Lowest level of a polyomino of 13 squares with free, repulsive and attractive walls

· · A · ·
· B C D ·
E F G H I
J K L M ·

In the union of these 13 unit squares, a particle has the energy ∫|∇ψ|² + ∮αψ², so that ∂ψ/∂n + αψ = 0 on the boundary. Here α = −1.5 along the left of EJ and the bottom of I; α = 5 along the left of A, the right of M and the right of I; and α = 0 (free, or Neumann) on every other wall. Bound the lowest eigenvalue λ, in the continuum, and decide its sign. Also bound s = ∫ψ² over the walls with α = −1.5, for the normalized ground state.

Bounds are rounded outwards (lower ones down, upper ones up). Gaps and the bounds on s come from the printed numbers.

A constant ψ gives λ ≤ (5×3 − 1.5×3)/13 = 21/26. Along a straight run of squares, the energy per unit probability is at least the lowest level of an interval with the same length and end coefficients.

direction | runs | length | α at the ends | level ≥
along x | A | 1 | 0, 5 | 1.7261
along x | BCD | 3 | 0, 0 | 0
along x | EFGHI | 5 | −1.5, 5 | −2.2500
along x | JKLM | 4 | −1.5, 5 | −2.2500
along y | ACGL | 4 | 0, 0 | 0
along y | BFK, DHM | 3 | 0, 0 | 0
along y | EJ | 2 | 0, 0 | 0
along y | I | 1 | −1.5, 0 | −2.6303

No square's two runs are cheaper than I's, so slicing gives λ ≥ −4.8803.

From above, try a piecewise bilinear ψ with these corner values:

 ·  ·  0  0  ·  ·
 ·  0  0  0  0  ·
19  3  1  0  0  0
19  4  1  0  0  0
19  4  1  0  0  ·

Summed over A to M, ∫|∇ψ|² = (0 + 34 + 4 + 0 + 1444 + 40 + 6 + 0 + 0 + 1350 + 54 + 6 + 0)/6 = 1469/3 and ∫ψ² = (0 + 52 + 4 + 0 + 5278 + 202 + 12 + 0 + 0 + 5436 + 252 + 12 + 0)/36 = 2812/9. The integral of ψ² is 722 where α = −1.5 and 0 where α = 5. So λ ≤ −1335/703 ≤ −1.899.

Hersch's method gives each shared edge its own number p, and adds p∫ψ² over that edge to the energy on one side and −p∫ψ² on the other, which changes nothing in total. Each square then separates into intervals with these Robin coefficients at their ends (α at walls), and λ is at least the lowest square's level. The table gives each interval's two coefficients and its ground state, with rounded constants and coordinates measured within the square, and adds up the exact levels, each rounded down.

square | x ends: ground state | y ends: ground state | level ≥
A | (5, 0): cos(1.31(1−x)) | (−1.915, 0): cosh(1.99(1−y)) | 1.7261 − 3.9530 = −2.2269
B | (0, 1.615): cos(1.01x) | (−1.707, 0): cosh(1.80(1−y)) | 1.0227 − 3.2488 = −2.2261
C | (−1.615, 1.144): cosh(1.64(1−x) + 0.87) | (−0.423, 1.915): sin(0.671(1−y) + 0.34) | −2.6792 + 0.4507 = −2.2285
D | (−1.144, 0): cosh(1.32(1−x)) | (−0.419, 0): cosh(0.696(1−y)) | −1.7421 − 0.4846 = −2.2267
E | (−1.5, 1.804): sinh(1.49(1−x) + 1.2) | (−0.022, 0): cosh(0.149(1−y)) | −2.2057 − 0.0222 = −2.2279
F | (−1.804, 1.486): cosh(1.81(1−x) + 1.2) | (0.003, 1.707): sin(1.03(1−y) + 0.54) | −3.2890 + 1.0620 = −2.2270
G | (−1.486, 1.524): sinh(1.48(1−x) + 2.2) | (−0.316, 0.423): sinh(0.160(1−y) + 0.40) | −2.2022 − 0.0258 = −2.2280
H | (−1.524, 0.667): cosh(1.58(1−x) + 0.45) | (−0.091, 0.419): cos(0.511y + 0.18) | −2.4890 + 0.2608 = −2.2282
I | (−0.667, 5): sin(0.634(1−x) + 0.13) | (−1.5, 0): cosh(1.62(1−y)) | 0.4016 − 2.6303 = −2.2287
J | (−1.5, 1.496): cosh(1.50(1−x) + 3.3) | (0, 0.022): cos(0.148y) | −2.2507 + 0.0218 = −2.2289
K | (−1.496, 1.586): sinh(1.49(1−x) + 1.7) | (0, −0.003): cosh(0.0548y) | −2.2242 − 0.0031 = −2.2273
L | (−1.586, 1.601): sinh(1.59(1−x) + 2.7) | (0, 0.316): cos(0.534y) | −2.5134 + 0.2853 = −2.2281
M | (−1.601, 5): sinh(1.52(1−x) + 0.31) | (0, 0.091): cos(0.297y) | −2.3153 + 0.0883 = −2.2270

Hence λ ≥ −2.2289, set by J. Subdividing tightens this. Each row below uses the optimal p on its grid for the lower bound, and Rayleigh–Ritz with piecewise biquadratic functions for the upper one. The best trial state's kinetic energy is 2.33. Graded parts grow as 1:3:5:… from both ends.

parts per side | numbers p | functions | lower | upper | gap/kinetic energy | time
1 | 17 | 71 | −2.2283 | −2.2055 | 0.98% | 10 ms
2 equal | 86 | 245 | −2.2252 | −2.2194 | 0.25% | 30 ms
4 graded | 380 | 905 | −2.2227 | −2.2211 | 0.069% | 50 ms
8 graded | 1592 | 3473 | −2.22186 | −2.22149 | 0.016% | 0.2 s
16 graded | 6512 | 13601 | −2.221627 | −2.221535 | 0.0039% | 0.9 s

The attraction pulls λ below zero, which the bilinear trial state is the first to prove.

If α = −1.5 is changed to β, the old ground state shows that the new level is at most −2.221535 + (β + 1.5)s.

β | lower | upper | hence
−2.25 | −5.0530 | −5.0528 | s ≤ 3.78
−1.65 | −2.6995 | −2.6992 | s ≤ 3.19
−1.35 | −1.7882 | −1.7879 | s ≥ 2.88
−0.75 | −0.49781 | −0.49759 | s ≥ 2.29

The best biquadratic trial state has s = 3.04, with 100.0% along the left of EJ and <0.1% along the bottom of I.